Two-electron density-matrix bounds for SeO⁻ at 3.5 Å, (13e, 8o)

The bond is stretched from 1.75 to 3.5 Å. H is the Coulomb Hamiltonian of 13 electrons in the 8 natural orbitals of a ²B₂ CASSCF/cc-pVDZ solution, with 15 inner orbitals (8 a₁, 1 a₂, 3 b₁, 3 b₂) kept full. This finite model is defined by its integrals in double precision, and its lower bounds say nothing about the continuum.

Orbitals (C2v labels; main atomic weights):
1 (a₁): mainly s (σ); O 2s 83%, Se 4s 17%
2 (b₂): Se 4pπ
3 (a₁): mainly s (σ); Se 4s 82%, O 2s 17%
4 (b₁): π; O 2p 57%, Se 4p 43%
5 (b₁): π*; Se 4p 57%, O 2p 43%
6 (a₁): σ; O 2p 55%, Se 4p 45%
7 (b₂): O 2pπ
8 (a₁): σ*; Se 4p 55%, O 2p 45%

The determinant Φ with occupations |22222210⟩ and unpaired spins up lies at −2474.4111 hartree. E is H's lowest doublet eigenvalue, in millihartree (mEh) from there, and −E will be called the correlation energy. How closely does each positivity condition bound E, and what does it forbid?

Energy bounds are rounded outwards (lower ones down, upper ones up). The gaps and percentages that follow come from the printed numbers, and are rounded down where marked ≥.

⟨H⟩ is linear in the one- and two-electron density matrices (the moments), so its minimum under conditions that every state obeys is a lower bound, here certified in interval arithmetic. The minimizing moments are called the optimum. With annihilators a, occupations n = a†a and their total N, ⟨B†B⟩ ≥ 0 for any linear combination B of monomials aa (D), a†a† (Q) or a†a (G). For aaa (T1) or a†aa (T2), the three-electron terms cancel in ⟨B†B + BB†⟩ ≥ 0. With S_z = S = 1/2, the sum rules are ⟨X(N↑ − 7)⟩ = ⟨X(N↓ − 6)⟩ = ⟨XS₊⟩ = 0 for X = 1 or a†a. They fix 21 ↑↑, 42 ↑↓ and 15 ↓↓ electron pairs, and 0, 2 and 1 hole pairs. The 876 distinct moments fill blocks of these sizes.
operators | A₁ | A₂ | B₁ | B₂
D, Q, ΔS_z = 0 | 24 | 8 | 16 | 16
D, Q, ΔS_z = ±1 | 8 | 4 | 8 | 8
G, ΔS_z = 0 | 48 | 16 | 32 | 32
G, ΔS_z = ±1 | 24 | 8 | 16 | 16
T1, ΔS_z = ±1/2 | 64 | 48 | 56 | 56
T1, ΔS_z = ±3/2 | 12 | 16 | 14 | 14
T2, ΔS_z = ±1/2 | 224 | 144 | 184 | 184
T2, ΔS_z = ±3/2 | 64 | 48 | 56 | 56

H couples Φ by V = 226 mEh to a function with occupations |22222012⟩ that lies Δ = 128 above it, so those two alone reach about Δ/2 − √(V² + Δ²/4) = −171. Full CI (42 ²B₂ functions) gives a state Ψ with the leading weights |22222210⟩ 0.4944, |22222012⟩ 0.2845, |22222111⟩ 0.2196, |22220212⟩ 0.0007, |22211212⟩ 0.0003, |22202212⟩ 0.0002 and occupations 2.000, 2.000, 2.000, 1.999, 1.998, 1.211, 1.000, 0.792. With such a weight, Φ may lie well above the Hartree–Fock determinant, which would make relative gaps look smaller. Another doublet lies only about 2.7 mEh higher, so an optimum may resemble a mixture of states more than Ψ. Ψ proves E ≤ −189.94 and is numerically exact, so a lower bound's gap to that is its own slack. Among cheaper upper bounds, CISD (29 functions) gives −189.94, with excitations counted by orbital occupations.

In the ladder, Pauli caps each spin orbital at one electron. An eigenvalue is the least value of a condition's mean square over B with coefficients of norm 1, and the last column has those below −10⁻⁵ of the next two conditions, at each optimum.
conditions | E ≥ | gap | gap over −E | seconds | eigenvalues
D | −20130 | 19940.06 | 10498% | 0.2 | Q −5.5, G −36
D+Pauli | −14686 | 14496.06 | 7632% | 0.2 | Q −1.0, G −11
DQ | −446 | 256.06 | 135% | 0.3 | G −0.42, T1 −0.41
DG | −357.8 | 167.86 | 88% | 0.5 | Q −0.36, T1 −0.054
DQG | −203.31 | 13.37 | 7.0% | 0.6 | T1 −0.040, T2 −0.036
DQG+T1 | −202.64 | 12.70 | 6.7% | 1.0 | T2 −0.031
DQG+T2 | −202.75 | 12.81 | 6.7% | 6.3 | T1 −0.040
DQG+T1+T2 | −201.89 | 11.95 | 6.3% | 6.7 | –

D alone lets orbital 1 [mainly s (σ)] hold 6.40 electrons, and Pauli closes 27% of the D gap.

The D+Pauli optimum violates Q, for example on orbitals 1 [mainly s (σ)] and 7 [O 2pπ]. For B = a†₁↑a†₇↑, B†B = (1−n₁↑)(1−n₇↑) = 1 − n₁↑ − n₇↑ + n₁↑n₇↑ has the rounded mean 0.000 in Ψ, but −0.997 in that optimum. In all, Q closes 98% of the D+Pauli gap. Imposing this inequality alone gives E ≥ −14645, or 0.3% of the gain from Q. All of Q on these 2 orbitals gives E ≥ −14562, or 0.9% of that gain.

The DQ optimum violates G, for example on orbitals 2 [Se 4pπ], 6 [σ] and 8 [σ*]. Take B₁ = a†₂↑a₈↓ and B₂ = a†₂↑a₆↓.
rounded mean of | Ψ | DQ
B₁†B₁ = (1−n₂↑)n₈↓ = n₈↓ − n₂↑n₈↓ | 0.000 | 0.006
B₂†B₂ = (1−n₂↑)n₆↓ = n₆↓ − n₂↑n₆↓ | 0.000 | 0.006
B₁†B₂ = (1 − n₂↑)a†₈↓a₆↓ | 0.000 | 0.183
In the last column the cross term's size exceeds the Cauchy–Schwarz limit √(0.006×0.006) = 0.006. For B = B₁ − B₂, ⟨B†B⟩ = 0.006 + 0.006 − 2×0.183 = −0.354, against 0.000 in Ψ. In all, G closes 95% of the DQ gap. Imposing this 2×2 block alone gains next to nothing. All of G on these 3 orbitals gains next to nothing.

The DG optimum violates Q, for example on orbital 7 [O 2pπ]. For B = a†₇↑a†₇↓, B†B = (1−n₇↑)(1−n₇↓) = 1 − n₇↑ − n₇↓ + n₇↑n₇↓ has the rounded mean 0.000 in Ψ, but −0.112 in that optimum. In all, Q closes 92% of the DG gap. Imposing this inequality alone gives E ≥ −347.6, or 6.6% of the gain from Q.

The DQG optimum violates T1, for example on orbitals 6 [σ], 7 [O 2pπ] and 8 [σ*]. Take B₁ = a₈↓a₇↓a₇↑ and B₂ = a₇↓a₇↑a₆↓ (braces are anticommutators).
rounded mean of | Ψ | DQG
{B₁†, B₁} = n₇↑n₇↓n₈↓ + (1−n₇↑)(1−n₇↓)(1−n₈↓) = 1 − n₇↑ − n₇↓ − n₈↓ + n₇↑n₇↓ + n₇↑n₈↓ + n₇↓n₈↓ | 0.000 | 0.042
{B₂†, B₂} = n₆↓n₇↑n₇↓ + (1−n₆↓)(1−n₇↑)(1−n₇↓) | 0.000 | 0.041
{B₁†, B₂} = [n₇↑n₇↓ − (1−n₇↑)(1−n₇↓)]a†₈↓a₆↓ = −(1 − n₇↑ − n₇↓)a†₈↓a₆↓ | 0.000 | 0.074
In the last column the cross term's size exceeds the Cauchy–Schwarz limit √(0.042×0.041) = 0.041. For B = B₁ − B₂, ⟨B†B + BB†⟩ = 0.042 + 0.041 − 2×0.074 = −0.065, against 0.000 in Ψ. In all, T1 closes 5.0% of the DQG gap. Imposing this 2×2 block alone gives E ≥ −202.99, or 48% of the gain from T1. All of T1 on these 3 orbitals gives E ≥ −202.69, or 93% of that gain.

The DQG optimum violates T2, for example on orbitals 6 [σ], 7 [O 2pπ] and 8 [σ*]. Take B₁ = a†₆↓a₇↓a₇↑ and B₂ = a†₈↓a₇↓a₇↑.
rounded mean of | Ψ | DQG
{B₁†, B₁} = (1−n₆↓)n₇↑n₇↓ + n₆↓(1−n₇↑)(1−n₇↓) = n₆↓ − n₆↓n₇↑ − n₆↓n₇↓ + n₇↑n₇↓ | 0.000 | 0.063
{B₂†, B₂} = n₇↑n₇↓(1−n₈↓) + (1−n₇↑)(1−n₇↓)n₈↓ | 0.000 | 0.062
{B₁†, B₂} = −[n₇↑n₇↓ − (1−n₇↑)(1−n₇↓)]a†₈↓a₆↓ = (1 − n₇↑ − n₇↓)a†₈↓a₆↓ | 0.000 | −0.074
In the last column the cross term's size exceeds the Cauchy–Schwarz limit √(0.063×0.062) = 0.062. For B = B₁ + B₂, ⟨B†B + BB†⟩ = 0.063 + 0.062 − 2×0.074 = −0.023, against 0.000 in Ψ. In all, T2 closes 4.2% of the DQG gap. Imposing this 2×2 block alone gives E ≥ −203.26, or 8.9% of the gain from T2. All of T2 on these 3 orbitals gives E ≥ −203.20, or 20% of that gain.

T2 closes 5.9% of the DQG+T1 gap. Its eigenvalue −0.031 at that optimum belongs to B = 0.51 a†₈↓a₇↓a₄↓ + 0.46 a†₆↓a₇↓a₅↓ + 0.46 a†₆↓a₇↓a₄↓ + 0.33 a†₈↓a₇↓a₅↓ − 0.22 a†₆↑a₇↑a₄↓ + …

The optima's moments, here and above, are uncertified. In this selection, n with no arrow counts both spins, and S is an orbital's spin.
rounded mean of | Ψ | DQG+T1+T2 | DQG+T1 | DQG | DQ
n₁ | 2.000 | 2.000 | 2.000 | 2.000 | 2.000
n₂ | 2.000 | 1.801 | 1.877 | 1.935 | 1.233
n₃ | 2.000 | 2.000 | 2.000 | 2.000 | 2.000
n₄ | 1.999 | 1.779 | 1.765 | 1.790 | 1.998
n₅ | 1.998 | 1.722 | 1.683 | 1.708 | 1.998
n₆ | 1.211 | 1.376 | 1.387 | 1.367 | 1.197
n₇ | 1.000 | 1.187 | 1.180 | 1.104 | 1.498
n₈ | 0.792 | 1.134 | 1.109 | 1.097 | 1.077
a†₈↑a†₈↓a₆↓a₆↑ | −0.375 | −0.211 | −0.229 | −0.237 | −0.235
a†₈↑a†₈↓a₅↓a₅↑ | −0.019 | −0.035 | −0.045 | −0.018 | −0.009
a†₆↑a†₆↓a₅↓a₅↑ | 0.014 | 0.027 | 0.035 | 0.014 | 0.008
S₆·S₇ | −0.110 | −0.009 | 0.001 | 0.002 | −0.057
S₇·S₈ | −0.110 | −0.016 | −0.002 | 0.010 | −0.051

So −201.89 ≤ E ≤ −189.94. CISD provably holds at least 189.94/203.31 ≥ 93.4% of the correlation energy by DQG, and 189.94/201.89 ≥ 94.0% by DQG+T1+T2.